A strict-correlation bound on the ground state of four electrons hopping on 8 sites of a diamond lattice

A finite lattice model has four spin-½ electrons, at most two per site. With coordinates in units of 1/√3, the sites are A (3,1,0), B (1,3,0), C (5,3,0), D (2,0,1), E (0,2,1), F (4,2,1), G (1,1,2), H (3,3,2). The softened Coulomb pair energy 300/√(r² + 9) is rounded to w = 95, 88, 84, 79, 77, 73, 71 at squared distances r² = 1, 8/3, 11/3, 16/3, 19/3, 8, 9. A pair on one site has w = 100. A uniform field, adding 19 per unit of the first coordinate, gives the rounded site energies v = A 57, B 19, C 95, D 38, E 0, F 76, G 19, H 57. With n_i counting the particles on site i, the Hamiltonian is Ĥ = T + Σ v_i n_i + W, where W is the total repulsion and T hops with amplitude −t = −30 along the bonds AD, AF, BE, CF, DG, EG, FH. E₀ is its lowest eigenvalue.

Bounds are rounded outwards (lower ones down, upper ones up). Gaps come from the printed numbers.

The pair energies are
    A   B   C   D   E   F   G   H
A 100  88  88  95  84  95  88  88
B     100  79  84  95  84  88  88
C         100  77  71  95  73  88
D             100  88  88  95  84
E                 100  79  95  84
F                     100  84  95
G                         100  88
H                             100

Upper bounds. Without hopping, the best configuration (list of occupied sites) is BEEG, with repulsion 95 + 95 + 88 + 100 + 95 + 95 = 568 and site energy 38, so E₀ ≤ 606. A trial vector from diagonalizing 784 states of least |S_z| gives E₀ ≤ 459.38, with ⟨n⟩ = A 0.47, B 0.53, C 0.10, D 0.62, E 1.19, F 0.38, G 0.58, H 0.13. Gaps are relative to the 146.62 that hopping gains.

Lower bounds. For any potential u, Ĥ = (T + Σ (v_i + u_i) n_i) + (W − Σ u_i n_i). The first part describes free fermions, and is at least the sum of its lowest filled levels, which are rounded down here. The second is classical, and is at least its minimum over the 266 configurations.
1. Take u = 0. The filled levels sum to −2·37.26 − 2·2.77 = −80.06. The classical minimum is 483, at CCEG. So E₀ ≥ 402.94 (gap 38%).
2. Take u = −v, which leaves bare hopping. The filled levels sum to −2·58.50 − 2·46.91 = −210.82. The classical minimum is 568 + 38 = 606, at BEEG. So E₀ ≥ 395.18 (gap 44%).
3. Take the mean field of the trial occupations, Σ_{j≠i} w_ij ⟨n_j⟩ + 50⟨n_i⟩, rounded and shifted: u = (29, 28, 3, 25, 0, 20, 33, 35). The filled levels sum to −2·25.86 + 2·22.64 = −6.44. The classical minimum is 528 − 125 = 403, at ABGH. So E₀ ≥ 396.56 (gap 43%).
4. Maximize over u, which is Kohn–Sham theory with the strictly correlated functional, and round: u = (42, 42, 0, 45, 46, 27, 49, 32). The filled levels sum to 2·8.73 + 2·38.48 = 94.42. The classical minimum is 540 − 182 = 358, at ABGG (tied with ADEH, AEEH, AEGH, BDEF, BDEH, CDEE and DEEF). So E₀ ≥ 452.42 (gap 4.7%).

Before u is rounded, mixtures of the free ground states and of the classical minima share one density, A 0.44, B 0.54, C 0.12, D 0.56, E 1.16, F 0.43, G 0.60, H 0.15 (uncertified). The determinant of the filled levels is itself a trial state, with energy at most 460.4. The gap of 6.96 has two sources: the trial vector lies 0.82 above step 4's sum of levels and 6.14 above its classical minimum. Eight of the vector's likeliest configurations are
configuration | repulsion W | Σu | W − Σu above its minimum | probability
ADEE | 95 + 84 + 84 + 88 + 88 + 100 = 539 | 179 | 2 | 0.051
DEEF | 88 + 88 + 88 + 100 + 79 + 79 = 522 | 164 | 0 | 0.049
ABDE | 88 + 95 + 84 + 84 + 95 + 88 = 534 | 175 | 1 | 0.044
BDEF | 84 + 95 + 84 + 88 + 88 + 79 = 518 | 160 | 0 | 0.039
BDEG | 84 + 95 + 88 + 88 + 95 + 95 = 545 | 182 | 5 | 0.033
ABEG | 88 + 84 + 88 + 95 + 88 + 95 = 538 | 179 | 1 | 0.032
AEEF | 84 + 84 + 95 + 100 + 79 + 79 = 521 | 161 | 2 | 0.031
BEFG | 95 + 84 + 88 + 79 + 95 + 84 = 525 | 164 | 3 | 0.029

Changing the hopping, with u optimized anew and each gap relative to that hopping's gain:
t | E₀ ≥, with u = 0 | E₀ ≥, best u | E₀ ≤ | gap
2 | 519.9 | 602.96 | 603.61 | 27%
5 | 514.6 | 592.80 | 595.79 | 29%
20 | 455.7 | 514.47 | 520.48 | 7.0%
30 | 402.9 | 452.42 | 459.38 | 4.7%
50 | 280.8 | 320.33 | 328.32 | 2.9%
200 | −754.0 | −720.59 | −712.35 | 0.63%